Effective mass along ∇x from the ground state's density, in a tetragonal lattice with space group P4₂/m

In the infinite continuum, H = −∇² + (∇²√ρ)/√ρ has ground state √ρ, where

ρ = 1 − 0.15 C₁ + 0.4 C₂ + 0.6 C₃
C₁ = cos x + cos y
C₂ = cos x cos z − cos y cos z
C₃ = sin x sin y cos z

The coordinates are the phases of the reciprocal basis vectors, in which ∇² = ∂x² + ∂y² + 1.5∂z². For small k along ∇x the lowest band is φ|k|². Bound φ = m/m*, which is also a mean-field condensate's superfluid fraction at this density.

Bounds are rounded outwards (lower ones down, upper ones up). Percentages come from the printed numbers.

For periodic u, the state √ρ exp(iκ(x + u)) has energy κ²J, where J = ⟨ρ|∇(x + u)|²⟩ is a mean over the cell. The best u is exact to order κ², so φ = min J. Subdividing the cell proves 0.11 ≤ ρ ≤ 1.89, so φ ≥ 0.11. By Cauchy–Schwarz, any conserved current also gives a lower bound. A uniform one gives φ ≥ 1/⟨1/ρ⟩ ≥ 0.79, and straight streamlines (Leggett) the mean of each line's harmonic mean, φ ≥ 0.88. At fixed x, ρ averages to 1 − 0.15 cos x, so the best u(x) gives the harmonic mean of that, φ ≤ 0.989.

Any u has a residual r = ∇·ρ∇(x + u), and correcting it would lower J by exactly ⟨r (−∇·ρ∇)⁻¹ r⟩. Replacing ρ there by its extremes puts the minimum between J − R/0.11 and J − R/1.89, where R = ⟨r (−∇²)⁻¹ r⟩. These 33 waves are needed, with −∇²f = tf:

wave | t | mean square
f₁ = sin x | 1 | 1/2
f₂ = sin x cos z | 2.5 | 1/4
f₃ = sin(x + y) cos z | 3.5 | 1/4
f₄ = sin(x − y) cos z | 3.5 | 1/4
f₅ = sin y | 1 | 1/2
f₆ = sin(x + y) | 2 | 1/2
f₇ = sin(x − y) | 2 | 1/2
f₈ = sin y cos z | 2.5 | 1/4
f₉ = sin 2x | 4 | 1/2
f₁₀ = sin 2y | 4 | 1/2
f₁₁ = sin(2x + y) | 5 | 1/2
f₁₂ = sin(2x − y) | 5 | 1/2
f₁₃ = sin(x + 2y) | 5 | 1/2
f₁₄ = sin(x − 2y) | 5 | 1/2
f₁₅ = sin 2x cos z | 5.5 | 1/4
f₁₆ = sin(2x + y) cos z | 6.5 | 1/4
f₁₇ = sin(2x − y) cos z | 6.5 | 1/4
f₁₈ = sin(x + 2y) cos z | 6.5 | 1/4
f₁₉ = sin(x − 2y) cos z | 6.5 | 1/4
f₂₀ = sin x cos 2z | 7 | 1/4
f₂₁ = sin y cos 2z | 7 | 1/4
f₂₂ = sin(2x + 2y) | 8 | 1/2
f₂₃ = sin(2x − 2y) | 8 | 1/2
f₂₄ = sin(x + y) cos 2z | 8 | 1/4
f₂₅ = sin(x − y) cos 2z | 8 | 1/4
f₂₆ = sin 2x cos 2z | 10 | 1/4
f₂₇ = sin 2y cos 2z | 10 | 1/4
f₂₈ = sin(2x + y) cos 2z | 11 | 1/4
f₂₉ = sin(2x − y) cos 2z | 11 | 1/4
f₃₀ = sin(x + 2y) cos 2z | 11 | 1/4
f₃₁ = sin(x − 2y) cos 2z | 11 | 1/4
f₃₂ = sin(2x + 2y) cos 2z | 14 | 1/4
f₃₃ = sin(2x − 2y) cos 2z | 14 | 1/4

∇x·∇C₁ = −f₁, ∇x·∇C₂ = −f₂ and ∇x·∇C₃ = 0.5 f₃ − 0.5 f₄. So u = 0 has r = 0.15 f₁ − 0.4 f₂ + 0.3 f₃ − 0.3 f₄ and R = 0.15²×(1/2)/1 + 0.4²×(1/4)/2.5 + 0.3²×(1/4)/3.5 + 0.3²×(1/4)/3.5 ≈ 0.04011, giving 0.635 ≤ φ ≤ 0.979, which gains nothing from below. Next vary u in f₁, f₂, f₃ and f₄.

−∇·(C₁∇f₁) = (1/2) f₆ + (1/2) f₇ + f₉
−∇·(C₂∇f₁) = −(1/2) f₃ − (1/2) f₄ + f₁₅
−∇·(C₃∇f₁) = −(1/2) f₁₆ + (1/2) f₁₇
−∇·(C₁∇f₂) = (5/4) f₃ + (5/4) f₄ + (7/4) f₁₅
−∇·(C₂∇f₂) = −(1/4) f₆ − (1/4) f₇ + (1/2) f₉ − f₂₄ − f₂₅ + (5/4) f₂₆
−∇·(C₃∇f₂) = −(1/4) f₁₁ + (1/4) f₁₂ + (3/4) f₂₁ − (5/8) f₂₈ + (5/8) f₂₉
−∇·(C₁∇f₃) = (5/4) f₂ + (5/4) f₈ + (9/4) f₁₆ + (9/4) f₁₈
−∇·(C₂∇f₃) = −(1/4) f₁ + (1/4) f₅ + (3/4) f₁₁ − (3/4) f₁₃ − f₂₀ + f₂₁ + (3/2) f₂₈ − (3/2) f₃₀
−∇·(C₃∇f₃) = (1/4) f₉ + (1/4) f₁₀ − (1/2) f₂₂ + (5/8) f₂₆ + (5/8) f₂₇ − (7/8) f₃₂
−∇·(C₁∇f₄) = (5/4) f₂ − (5/4) f₈ + (9/4) f₁₇ + (9/4) f₁₉
−∇·(C₂∇f₄) = −(1/4) f₁ − (1/4) f₅ + (3/4) f₁₂ − (3/4) f₁₄ − f₂₀ − f₂₁ + (3/2) f₂₉ − (3/2) f₃₁
−∇·(C₃∇f₄) = −(1/4) f₉ + (1/4) f₁₀ + (1/2) f₂₃ − (5/8) f₂₆ + (5/8) f₂₇ + (7/8) f₃₃

With coefficients c₁, c₂, c₃ and c₄, J = 1 − 0.15 c₁ + 0.2 c₂ − 0.15 c₃ + 0.15 c₄ + 0.5 c₁² − 0.1 c₁c₃ − 0.1 c₁c₄ + 0.625 c₂² − 0.09375 c₂c₃ − 0.09375 c₂c₄ + 0.875 c₃² + 0.875 c₄². Near its minimum, u = 0.15 f₁ − 0.16 f₂ + 0.09 f₃ − 0.09 f₄ has J ≈ 0.9599 and
r = −0.015 f₃ + 0.015 f₄ − 0.018 f₅ − 0.00475 f₆ − 0.00475 f₇ + 0.03375 f₈ + 0.0275 f₉ − 0.051 f₁₁ + 0.051 f₁₂ + 0.027 f₁₃ − 0.027 f₁₄ − 0.102 f₁₅ + 0.075375 f₁₆ − 0.075375 f₁₇ + 0.030375 f₁₈ − 0.030375 f₁₉ + 0.027 f₂₂ + 0.027 f₂₃ − 0.064 f₂₄ − 0.064 f₂₅ + 0.0125 f₂₆ − 0.114 f₂₈ + 0.114 f₂₉ + 0.054 f₃₀ − 0.054 f₃₁ + 0.04725 f₃₂ + 0.04725 f₃₃.
Then R ≈ 0.00321 (its largest parts being 15% from f₁₅, 9.2% from f₂₈ and 9.2% from f₂₉), so 0.930 ≤ φ ≤ 0.959. The best u has the symmetry of ∇x·∇ρ, and all such waves up to a cutoff give:

symmetrized waves in u | J ≤ | φ ≥ | φ ≤ | width/(1 − φ) | time
8 with t ≤ 3.5 | 0.960 | 0.933 | 0.959 | 59% | 0.9 ms
20 with t ≤ 6.5 | 0.958 | 0.945 | 0.958 | 29% | 1 ms
46 with t ≤ 11.5 | 0.9565 | 0.9536 | 0.9563 | 6.1% | 6 ms
102 with t ≤ 21.5 | 0.95605 | 0.95542 | 0.95601 | 1.3% | 3 ms
234 with t ≤ 38.5 | 0.955940 | 0.955851 | 0.955935 | 0.19% | 13 ms
526 with t ≤ 66.5 | 0.9559233 | 0.9559136 | 0.9559227 | 0.021% | 33 ms

So 1.0461096 ≤ m*/m ≤ 1.0461197. Second order in ρ − 1 gives 1 − 0.04011, which is provably too high, by about 9.0% of 1 − φ. Along ∇z, φ lies in [0.9243, 0.9244], so that direction is heavier.

Changing the modulation gives:

ρ | second order | certified φ
1 − 0.075 C₁ + 0.2 C₂ + 0.3 C₃ | 0.9900 | [0.9897, 0.9898]
1 + 0.4 C₂ + 0.6 C₃ | 0.9711 | [0.9684, 0.9685]
1 − 0.15 C₁ + 0.6 C₃ | 0.9759 | [0.9748, 0.9749]
1 − 0.15 C₁ + 0.4 C₂ | 0.9728 | [0.9712, 0.9713]